Freezing one spin at a time: a lower bound for a 12-site piece of the triangular lattice in the Hubbard model

The sites, with one orbital each, lie on a triangular grid:

   1               2
 3   4   5   6   7   8   9
  10      11      12

The 16 nearest-neighbour bonds are 3–4–…–9, 1–3, 1–4, 2–7, 2–8, 3–10, 4–10, 5–11, 6–11, 7–12 and 8–12. The Hamiltonian is H = −t Σ hᵢⱼ + U Σ nᵢ↑nᵢ↓, where hᵢⱼ = Σσ (c†ᵢσ cⱼσ + h.c.) hops along a bond. Here t = −1 and U = 8, so energies are in units of |t|.

We bound E₀, the lowest energy of this finite lattice model with six electrons, from below using only 12×12 matrices.

Bounds are rounded outwards (lower ones down, upper ones up, after a tiny safety margin that can shift even round values), unless marked “about”. Gaps and percentages come from the printed numbers.

The one-electron levels are −2, −1.788, −1.679, −1.349, −0.708, −0.367, 0 (twice), 0.381, 1.897, 2.699 and 2.915, so six free electrons close a shell below a gap of 0.330. Minimizing the one-body part and the interaction separately gives about −10.93. From above, the best determinant found, with Sᶻ = 1, gives −8.027 and a Lanczos vector of spin 1 over 48,400 determinants gives E₀ ≤ −8.543, a correlation energy of 0.516.

Every multiplet has a state with three electrons of each spin. Write H = H↑ + H↓, where H↑ has the up spins' one-body terms and half of the interaction. The down electrons don't move in H↑ (a Falicov–Kimball model), so its minimum is found by freezing them on three sites, raising those by 4, and filling the lowest three levels. H↓ has the same minimum. There are 220 patterns, in 138 symmetry classes, and all were bounded in interval arithmetic in <0.01 s. These are the lowest eight and the highest two. A bond is cut if just one of its ends holds a frozen electron.

frozen on | equivalent patterns | bonds cut | moving electrons there | energy ≥
{1, 3, 10} | 1 | 3 | 0.02 | −5.1697
{1, 3, 11} | 2 | 5 | 0.02 | −5.1474
{1, 10, 11} | 1 | 6 | 0.02 | −5.0884
{3, 9, 11} | 1 | 6 | 0.03 | −5.0828
{1, 3, 9} | 2 | 4 | 0.03 | −5.0594
{2, 3, 11} | 2 | 7 | 0.03 | −5.0163
{1, 9, 10} | 1 | 5 | 0.02 | −5.0151
{3, 5, 11} | 1 | 6 | 0.03 | −5.0052
{3, 7, 8} | 1 | 9 | 0.09 | −3.8854
{4, 7, 8} | 1 | 10 | 0.09 | −3.7949

With {1, 3, 10} frozen, the filled levels are −1.936, −1.718 and −1.516, and the next is −0.671. Before rounding, the filled levels add up to the table's first energy, so E₀ ≥ 2×(−5.1697) = −10.3394. That closes 25% of the distance from −10.93 to the upper bound and leaves 348% of the correlation energy.

Nothing yet makes the frozen and the moving electrons share one density, as the two spins do at Sᶻ = 0 in any multiplet. Adding Σ wᵢ(nᵢ↑ − nᵢ↓) to H↑ and subtracting it from H↓ leaves H unchanged, and keeps the halves mirror images. A moving electron now pays wᵢ and a frozen one −wᵢ. The table gives mean densities per spin and site for the pattern above, each rounded on its own, and tuned values of w, with w₁ = 0.

equivalent sites | frozen | moving | trial state | w
1, 10 | 1 | 0.01 | 0.21 | 0
2, 12 | 0 | 0.23 | 0.20 | 0.01
3 | 1 | 0.01 | 0.31 | 0.21
4 | 0 | 0.35 | 0.32 | 0.27
5 | 0 | 0.47 | 0.30 | 0.22
6 | 0 | 0.32 | 0.29 | 0.19
7 | 0 | 0.44 | 0.29 | 0.34
8 | 0 | 0.53 | 0.28 | 0.43
9 | 0 | 0.18 | 0.13 | −0.12
11 | 0 | 0.22 | 0.26 | −0.09

lowest patterns now | bonds cut | filled levels' sum ≥ | Σw over the pattern | energy ≥
{1, 3, 10} | 3 | −4.6064 | 0.21 | −4.8164
{2, 8, 12} | 4 | −4.3614 | 0.45 | −4.8114
{2, 7, 8} | 4 | −4.0297 | 0.78 | −4.8097
{2, 8, 9} | 3 | −4.4896 | 0.32 | −4.8096
{3, 5, 7} | 10 | −4.0376 | 0.77 | −4.8076
{4, 5, 7} | 9 | −3.9742 | 0.83 | −4.8042

So E₀ ≥ 2×(−4.8164) = −9.6328, and the gap shrinks by 39%, to 211% of the correlation energy. For other U and electron numbers N the same steps give:

U | N | a lowest pattern at w = 0 | bonds cut | E₀ ≥ | with tuned w | E₀ ≤ (determinant)
−4 | 6 | {4, 7, 8} | 10 | −18.439 | −17.556 | −16.661
0.5 | 6 | {1, 3, 11} | 5 | −10.818 | −10.503 | −10.450
2 | 6 | {1, 3, 10} | 3 | −10.614 | −9.999 | −9.269
4 | 6 | {1, 3, 10} | 3 | −10.476 | −9.777 | −8.437
16 | 6 | {1, 3, 10} | 3 | −10.231 | −9.535 | −7.892
8 | 2 | {3} | 3 | −4.001 | −3.831 | −3.787
8 | 4 | {3, 9} | 4 | −7.532 | −7.262 | −6.816
8 | 8 | {1, 2, 9, 11} | 7 | −11.229 | −10.198 | −8.017
8 | 10 | {1, 2, 7, 9, 12} | 7 | −10.297 | −9.410 | −6.435
8 | 12 | {1, 2, 6, 9, 10, 12} | 12 | −5.874 | −5.520 | −3.195